Three electrons on a ring with a well

Three electrons (ħ = m = 1) move in the continuum on a ring of circumference 6, with −3 ≤ x ≤ 3, in the potential v(x) = −0.5χ[−0.25, 0.25], where χ is 1 on its interval and 0 elsewhere. They have the softened Coulomb repulsion w(r) = 0.5/√(r² + 1) along the chord r = (6/π)|sin(πΔx/6)|. E is the lowest doublet without flux. What does a flux Φ of half a quantum do?

Bounds, including those on w and one-electron levels, are rounded outwards (lower ones down, upper ones up). Tabulated gaps come from the printed numbers.

The lowest one-electron levels are:
Φ | orbital | free wavenumber | energy to first order in v | certified at least
0 | 1 | 0 | 0 − 0.042 | −0.052
0 | 2, 3 | ±(1/3)π | 0.548 − 0.042 ± 0.040 | 0.468, 0.546
0 | 4, 5 | ±(2/3)π | 2.193 − 0.042 ± 0.034 | 2.119, 2.185
½ | 1, 2 | ±(1/6)π | 0.137 − 0.042 ± 0.041 | 0.044, 0.136
½ | 3, 4 | ±(1/2)π | 1.234 − 0.042 ± 0.038 | 1.156, 1.229
Dropping w gives E ≥ −2 × 0.052 + 0.468 = 0.364, and w ≥ w(6/π) ≥ 0.231 for each of three pairs raises that to 1.057.

A preliminary trial state gives E ≤ 1.29. Bazley's inequality w ≥ P[P(w + c)⁻¹P]⁻¹P − c holds for any projection P and shift c > 0. If P keeps the orbital products with energy under the cutoff 1.29 + 3c, all others stay at or above 1.29, and a finite matrix gives the bound. Projected singly, the pairs in the orbitals (1,1,2), even or odd under exchange, would trade means for harmonic means:
pair | number | ⟨w⟩ | 1/⟨1/(w + 0.05)⟩ − 0.05
(1,1) even | 1 | 0.332 | 0.312
(1,2) odd | 1.5 | 0.327 − 0.061 ≈ 0.266 | 0.261
(1,2) even | 0.5 | 0.327 + 0.061 ≈ 0.388 | 0.370
First order is about 0.364 + 0.332 + 1.5 × 0.266 + 0.5 × 0.388 ≈ 1.289. The cutoff 1.44 keeps six doublets and gives 1.263. The best trial state's main configurations in the first eight orbitals have these uncertified weights.
orbitals | energy | in that matrix's lowest state | in the best trial state
(1,1,2) | −2 × 0.052 + 0.468 = 0.364 | 0.9998 | 0.9965
(2,3,3) | 0.468 + 2 × 0.546 = 1.560 | left out | 0.0021
(1,2,4) | −0.052 + 0.468 + 2.119 = 2.535 | left out | 0.0005
(1,3,5) | −0.052 + 0.546 + 2.185 = 2.679 | left out | 0.0005
all others | – | 0.0002 | 0.0004

Rayleigh–Ritz gives upper bounds, and gaps are relative to w's effect, 0.919.
c | cutoff | states | lower | upper | gap | time
0.05 | 1.44 | 6 | 1.263 | 1.289 | 2.8% | 30 ms
0.5 | 2.79 | 18 | 1.2823 | 1.2836 | 0.14% | 30 ms
1.5 | 5.79 | 48 | 1.28317 | 1.28343 | 0.028% | 40 ms
3 | 10.29 | 116 | 1.283340 | 1.283370 | 0.0033% | 50 ms
7 | 22.29 | 350 | 1.283353 | 1.283365 | 0.0013% | 90 ms
At the fixed cutoff 10.29, c = 0.15 gives 1.283232, c = 1.5 gives 1.283324, c = 3 gives 1.283340 and c = 3.3 gives only the omitted states' 10.29 − 3 × 3.3 = 0.39. Altogether 1.283353 ≤ E ≤ 1.283365. Even without w, the enclosures of the orbital energies would leave a gap of 9.9×10⁻⁶.

The same method encloses the other states.
state | bound without w | main orbitals and weight | lower | upper | minus E
lowest quartet at Φ = 0 | 0.962 | (1,2,3), over 99% | 1.8075327 | 1.8075406 | [0.5241677, 0.5241876]
lowest doublet at Φ = ½ | 0.224 | (1,1,2), over 99% | 1.148618 | 1.148629 | [−0.134747, −0.134724]
lowest quartet at Φ = ½ | 1.336 | (1,2,3), over 99% | 2.1810670 | 2.1810761 | [0.8977020, 0.8977231]
The flux lowers the ground state by between 0.134724 and 0.134747. The ground state is a doublet at both fluxes.

Other repulsions give:
w | ground state at Φ = 0 | at Φ = ½ | shift
0.05/√(r² + 1) | doublet [0.45681, 0.45683] | doublet [0.31812, 0.31814] | [−0.13871, −0.13867]
0.125/√(r² + 1) | doublet [0.59517, 0.59519] | doublet [0.45724, 0.45726] | [−0.13795, −0.13791]
0.25/√(r² + 1) | doublet [0.82523, 0.82525] | doublet [0.68846, 0.68848] | [−0.13679, −0.13675]
0.75/√(r² + 1) | doublet [1.73899, 1.73901] | doublet [1.60594, 1.60596] | [−0.13307, −0.13303]